Ground state of 22 particles with the inverse-cube repulsion 1/r³ on an oblate spheroid

22 identical classical particles lie on the spheroid ρ² + (z/0.25)² = 1 (ρ is the distance from the z axis). Each of the 231 pairs adds v = 1/r³, with r the straight-line distance. Enclose the lowest energy E₀ over all configurations.

Bounds are rounded outwards (lower ones down, upper ones up). Gaps come from the printed bounds.

The tangent in r² at r = 1.45 gives v ≥ 0.82004 − 0.23402r² (rounded outwards). All points lie in a ball of squared radius 1, so Σ_pairs r² ≤ 484, and E₀ ≥ 76. A regular 22-gon at ρ = 1 has the distances 0.285, 0.563, 0.831, 1.081, 1.31, 1.511, 1.683, 1.819, 1.919, 1.98, 2. Unrounded, they give v = 43.37, 5.590, 1.744, 0.7910, 0.4451, 0.2896, 0.2100, 0.1661, 0.1415, 0.1289, 0.1250, so E₀ ≤ 1165.

The best of 600 numerical descents (point group Cs), with its particles grouped by place on the meridian, and with distances and energies from the unrounded positions:
particles | ρ | z | azimuths φ (°) | nearest r | Σv within
4 | 0.463 | 0.222 | 41 132 221 311 | 0.58 to 0.59 | 16.76
13 | 1 | −0.01 to 0.01 | 0 28 55 83 111 138 166 194 221 249 277 305 332 | 0.475 | 147.05
4 | 0.545 | −0.21 | 87 177 266 356 | 0.51 to 0.52 | 10.27
1 | 0.001 | −0.25 | – | 0.546 | 0
Pairs between rows add 76.33 (1 with 2), 47.65 (1 with 3), 13.85 (1 with 4), 92.76 (2 with 3), 11.86 (2 with 4), 24.49 (3 with 4). The total, verified and rounded up, gives E₀ ≤ 441.1.

Let K(x, x′) = Σ_m K_m(s, s′) cos m(φ − φ′), s being the place on the meridian. If each K_m is a positive semidefinite form in a few functions of s, then Σ_ij K, with i = j included, is a sum of squares. Subtracting it and sharing the one-body terms among the pairs gives E₀ ≥ 231 min [v − 2K(x, x′) + W(x) + W(x′)] with W = −K(x, x)/21. With functions adapted to the trial configuration above, a semidefinite program picks K at sampled positions, and the minimum is then bounded rigorously on small cells that cover all positions. Its dual, the relaxed optimum, is a pair distribution that no configuration need have. The table gives its (uncertified) particle count and mean z in zones cut midway between the rows above. Gaps are relative to 22a|v′(a)| = 608, with a = 0.477 the median nearest distance.
functions for m = 0, 1, … | relaxed optimum | lower bound | gap | seconds
4 2 1 1 1 | 1.96 at 0.23, 18.44 at ≈0, 0.34 at −0.22, 1.26 at −0.25 | 280 | 26% | 4.3
5 3 3 1 1 1 1 | 3.44 at 0.22, 14.93 at ≈0, 3.45 at −0.22, 0.18 at −0.25 | 360.9 | 13% | 4.5
8 5 5 3 3 2 1 1 1 1 | 4.4 at 0.22, 13.46 at ≈0, 3.71 at −0.22, 0.43 at −0.25 | 422.6 | 3.0% | 5.4
10 8 7 6 5 5 3 3 3 2 1 1 1 1 | 4.68 at 0.22, 12.66 at ≈0, 4.37 at −0.22, 0.29 at −0.25 | 437.1 | 0.66% | 9.6
13 11 10 9 9 8 7 6 5 5 4 3 3 2 1 1 1 1 | 4.55 at 0.22, 12.9 at ≈0, 4.51 at −0.22, 0.04 at −0.25 | 438.1 | 0.49% | 32

A harmonic costs nothing on a thin ring where its own sum vanishes. On the trial's largest row, the unrounded angles give Σ_ij cos m(φ − φ′) = 0.0002, 5×10⁻⁷, 2×10⁻⁶, 0.01, 0.002, 5×10⁻⁶, 3×10⁻⁶, 0.005, 0.04, 7×10⁻⁵, 7×10⁻⁶, 0.03, 168.71, 0.05 for m = 1 to 14. Of the best kernel's gap of 3.0 (with shares from unrounded values), 35% is the trial's Σ_ij K, led by m = 0 (22%), m = 8 (9%) and m = 4 (3%). Passing from sampled positions to whole cells loses 35%, and the rest is pairs above the minimum.

The number n of particles with |z| < 0.25 cos(9π/32) ≈ 0.159 is 13 in the trial and 12.9 in the best kernel's relaxed optimum. Once n is fixed, pairs with two, one or no particles there can have separate minima. For n = 13 a new kernel gives 78 × 1.9414 + 117 × 1.891 + 36 × 1.8288 ≥ 438.5. One more kernel is made for n = 0 to 12 together and one for n = 14 to 22 together (70 s in all), and each n takes the best bound from any kernel, the earlier ones included:
n | E, at least
0 to 10 | 451.3
11 | 446.1
12 | 441.0
13 | 438.5
14 | 442.5
15 | 452.7
16 to 22 | 462.5
Bounds above 441.1 rule out all but n = 12 and 13 for a ground state. In all, 438.5 ≤ E₀ ≤ 441.1, a gap of 0.43% against the tangent's 60%.